Closed-form bounds for a C₁₉H₁₅ radical with three hexagons in the Hubbard model

The molecule is C₁₉H₁₅, with the SMILES [CH](c1ccccc1)c1ccc(-c2ccccc2)cc1. Its 19 carbons, numbered in that order, have one π orbital each, and the 21 bonds are 1–2–…–7, 8–9–…–17, 18–19, 1–8, 2–7, 8–19, 11–18 and 12–17. The Hamiltonian is H = −t Σ hᵢⱼ + U Σ nᵢ↑nᵢ↓, where hᵢⱼ = Σσ (c†ᵢσ cⱼσ + h.c.) hops along a bond. Here t = 1 and U = 3, so energies are in units of t.

We bracket E₀, the lowest energy of this finite lattice model with 19 π electrons, from the bond graph and its spectrum. Working figures are rounded, while bounds come from interval arithmetic.

Bounds are rounded outwards (lower ones down, upper ones up), and working figures to the nearest. Gaps and percentages come from the printed bounds, and a percentage after “at least” is rounded down.

The graph is bipartite, with the 10 atoms 1, 3, 5, 7, 9, 11, 13, 15, 17 and 19 on one sublattice and nine on the other, so by Lieb's theorem the ground state has spin 1/2. Its adjacency matrix A has one zero eigenvalue, and the others are ±x, where y = x² solves y⁹ − 21y⁸ + 183y⁷ − 865y⁶ + 2441y⁵ − 4275y⁴ + 4669y³ − 3083y² + 1122y − 172 = 0. So x = 2.32462, 2.15556, 1.92734, 1.51174, 1.16342, 1 (three times) and 0.77211. Dropping the repulsion gives E₀ ≥ −2Σx ≥ −25.710.

Langer and Mattis's bound splits H − 14.25 by spin, into two copies of Tσ + 0.75Σsᵢ(nᵢσ − ½), where Tσ is one spin's hopping and sᵢ = 2nᵢ,−σ − 1 = ±1 is conserved. With s the diagonal matrix of those signs, each is at least −½tr√(A² + 0.5625 − 0.75(As + sA)). Changing sign on one sublattice reverses only the last term, so by concavity it can be dropped:
E₀ ≥ 14.25 − tr√(A² + 0.5625) ≈ 14.25 − 2(2.4426 + 2.2823 + 2.0681 + 1.6876 + 1.3842 + 3×1.2500 + 1.0764) − 0.75 = −15.8824, and the certified bound is E₀ ≥ −15.883.

Counting closed walks avoids the eigenvalues. From tr A² = 42, Jensen's inequality gives E₀ ≥ 14.25 − 19√(42/19 + 0.5625) ≥ −17.390. The graph has 21 bonds, 27 two-bond paths, 34 three-bond paths, four three-armed stars and three 6-cycles, so tr A⁴ = 2×21 + 4×27 = 150 and tr A⁶ = 2×21 + 12×27 + 6×34 + 12×4 + 12×3 = 654. The Gauss rule with these moments of y = x² has nodes at the roots of 181y² − 1021y + 828, 0.9819 and 4.6590, with weights 12.6515 and 6.3485. It can only overestimate √(y + 0.5625), whose fourth derivative is negative, so E₀ ≥ −15.980, which recovers 94% of the 1.507 that Jensen lost.

For upper bounds, let the two spins fill the negative levels of −A with opposite staggered potentials ±Δ. At Δ = 0.8, with ω = √(x² + Δ²), each eigenvalue ±x contributes −x²/ω to the hopping energy and Δ/ω to the total staggered moment.

x | eigenvalues | ω | x²/ω | Δ/ω
2.32462 | 2 | 2.45843 | 2.19809 | 0.32541
2.15556 | 2 | 2.29923 | 2.02087 | 0.34794
1.92734 | 2 | 2.08678 | 1.78008 | 0.38337
1.51174 | 2 | 1.71037 | 1.33618 | 0.46774
1.16342 | 2 | 1.41193 | 0.95865 | 0.56660
1.00000 | 6 | 1.28062 | 0.78087 | 0.62470
0.77211 | 2 | 1.11182 | 0.53620 | 0.71954
0.00000 | 1 | 0.80000 | 0.00000 | 1.00000

The hopping energy is −22.34536, and the moment per atom is m = 0.545758. Each atom's double occupancy is (1 − mᵢ²)/4, and uneven moments only lower the total, so this spin-density wave's repulsion is at most 14.25(1 − m²) ≈ 10.00561, and E₀ ≤ −12.339. A self-consistent unrestricted determinant reaches −12.371, with |n↑ − n↓| = 0.67 (1), 0.59 (3, 7, 9, 19), 0.58 (10, 13, 17, 18), 0.57 (5, 15), 0.56 (4, 6, 14, 16), 0.49 (11), 0.48 (12) and 0.47 (2, 8) on the atoms in brackets.

A product of singlets puts the six-electron ground state on the hexagons {2, 3, 4, 5, 6, 7}, {8, 9, 10, 11, 18, 19} and {12, 13, 14, 15, 16, 17} (at most −4.4333 each), and leaves one electron on atom 1. The other three bonds average to zero, so E₀ ≤ −13.299.

With the product of singlets, −15.883 ≤ E₀ ≤ −13.299, a gap of 19% of that state's binding energy from separate atoms. A matrix-product state of bond dimension 200 reaches −14.448, so at least 44% of that gap is on the upper side. Redoing the closed-form constructions at other U gives:

U | E₀ ≥ | ≤ spin-density wave | ≤ product of singlets | gap to the best of these
0.5 | −23.573 | −23.341 | −21.825 | 0.99%
1 | −21.656 | −20.980 | −19.803 | 3.2%
2 | −18.429 | −16.316 | −16.228 | 13%
4 | −13.862 | −9.729 | −11.006 | 26%
8 | −8.915 | −5.142 | −6.144 | 45%
16 | −4.991 | −2.611 | −3.180 | 57%